Stability against breakup of charges (+3, −1, −1, −2) of masses (5, 3, 3, 1)

Four point charges move in continuous three-dimensional space, with H = Σ pᵢ²/2mᵢ + Σᵢ<ⱼ qᵢqⱼ/rᵢⱼ and ħ = 1. Particles 1 to 4 have charges +3, −1, −1, −2 and masses 5, 3, 3, 1. E is the bottom of the spectrum, at zero total momentum, with identical particles symmetric in space. Labels such as 12 name groups of particles. Is there a bound state, and by how much?

All bounds are rounded outwards (lower ones down, upper ones up), with T and the required −V rounded up. Percentages come from the printed numbers and, except the first trial function's, are rounded down.

By the HVZ theorem the continuum starts at the lowest breakup into two fragments. A trial energy proves binding only against lower bounds on those. A fragment with no attraction counts as 0, and a pair with attraction −g/r and ν = 1/mᵢ + 1/mⱼ has −g²/(2ν). Triples are bounded below by a verified local energy (Barta) or by their pairs. Upper bounds come from Gaussians or from their own breakups. Rounded outwards:
12, 13: g = 3, ν = 8/15, energy −8.4375
14: g = 6, ν = 1.2, energy −15
123: [−13.8082, −13.7863], at least 63% below its pair 12
124, 134: [−17.5904, −17.5510], at least 17% below its pair 14

The breakups, up to symmetry, are:
fragments | their charges | energy
124 + 3 | 0, −1 | [−17.5904, −17.5510]
14 + 23 | +1, −2 | −15
123 + 4 | +1, −2 | [−13.8082, −13.7863]
12 + 34 | +2, −3 | −8.4375
234 + 1 | −4, +3 | 0
The lowest is 124 + 3.

A first trial function is exp(−Σ aᵢⱼrᵢⱼ²), with a₁₂ = a₁₃ = 1.2, a₁₄ = 6.5 and the rest zero. Its kinetic energy is (3/2)Σaν ≈ (3/2)(2 × 1.2 × 8/15 + 6.5 × 1.2) ≈ 13.62. Each ⟨1/r⟩ is √(8/(πΩ)), where Ω is the pair's resistance in a network of conductances aᵢⱼ: Ω₁₂ = Ω₁₃ = 0.8333, Ω₁₄ = 0.1538, Ω₂₃ = 1.667, Ω₂₄ = Ω₃₄ = 0.9872. The potential energy is −6 × 1.748 − 6 × 4.069 + 1.236 + 4 × 1.606 ≈ −27.24. The total, about −13.62, is 23% short of −17.5904.

Sums of such Gaussians, symmetrized and with every aᵢⱼ locally optimized as a random search adds terms, under a growing cap on their widths, give in ball arithmetic the upper bounds U. Margins are relative, and rounded down.
Gaussians | U | margin below −17.5904 | below −17.5510 (no proof) | seconds
1 | −14.47 | −17.8% | −17.6% | 0.02
3 | −17.10 | −2.79% | −2.57% | 0.06
8 | −17.89 | 1.70% | 1.93% | 0.2
20 | −18.0908 | 2.84% | 3.07% | 0.8
60 | −18.1323 | 3.08% | 3.31% | 2.0
200 | −18.1355 | 3.09% | 3.33% | 10

U first passes −17.5904 with eight Gaussians. The system is bound, by at least 0.545. A separate splitting of H into triples gives E ≥ −18.699, so the binding energy is at most 1.15.

In the last trial state (⟨1/r⟩ is rounded so as to raise the energy, and ⟨r⟩ is uncertified):
pairs | qᵢqⱼ | ⟨1/r⟩ | ⟨r⟩ | ⟨r⟩ of the pair alone
12, 13 | −3 | 3.8226 | 0.460 | 0.267
14 | −6 | 4.0233 | 0.400 | 0.300
23 | +1 | 2.1480 | 0.672 | –
24, 34 | +2 | 2.1643 | 0.645 | –
Its potential energy is thus V ≤ −36.270, and its kinetic energy is found to be T ≤ 22.786/m₁ + 7.8455/m₂ + 7.8455/m₃ + 8.3482/m₄. For other masses the same state, best dilated, gives E ≤ −V²/(4T). That proves binding if it's below each breakup whose fragments don't have opposite charges, since a 1/r tail binds any that do. For a fragment of three or more, lighter particles keep the lower bound, and ones f times as heavy at worst multiply it by f. For example:
change | T | E ≤ | those breakups ≥ | verdict
m₁ × 0.97 | 18.277 | −17.994 | −17.591 (124 + 3) | bound
m₁ × 1.03 | 18.003 | −18.267 | −18.119 (124 + 3) | bound
m₂ × 0.97 | 18.217 | −18.053 | −17.591 (124 + 3) | bound
m₂ × 1.03 | 18.060 | −18.210 | −18.119 (124 + 3) | bound
m₄ × 0.97 | 18.394 | −17.879 | −17.591 (124 + 3) | bound
m₄ × 1.03 | 17.893 | −18.380 | −18.119 (124 + 3) | bound
m₂ and m₃ × 0.97 | 18.298 | −17.973 | −17.591 (124 + 3) | bound
m₂ and m₃ × 1.03 | 17.984 | −18.287 | −18.119 (124 + 3) | bound
At the original masses it's enough that −V ≥ 35.723 > √(4 × 18.136 × 17.5904). The repulsions add up to at most 10.81 and can only raise thresholds, so they could all be 5.0% stronger.

Suppose that only one level of the trial state's symmetry lay below ρ = −17.5904, which isn't proved. With the state's variance of 5.84 and ρ − U ≥ 0.545, Temple's inequality would give E ≥ −18.135538 − 5.84/0.545 ≥ −28.9, no better than −18.699. A further calculation, which weights the residual by the inverse kinetic energy (Lehmann and Goerisch), would give −18.14082. Without the hypothesis, this shows only that some level lies between that value and ρ.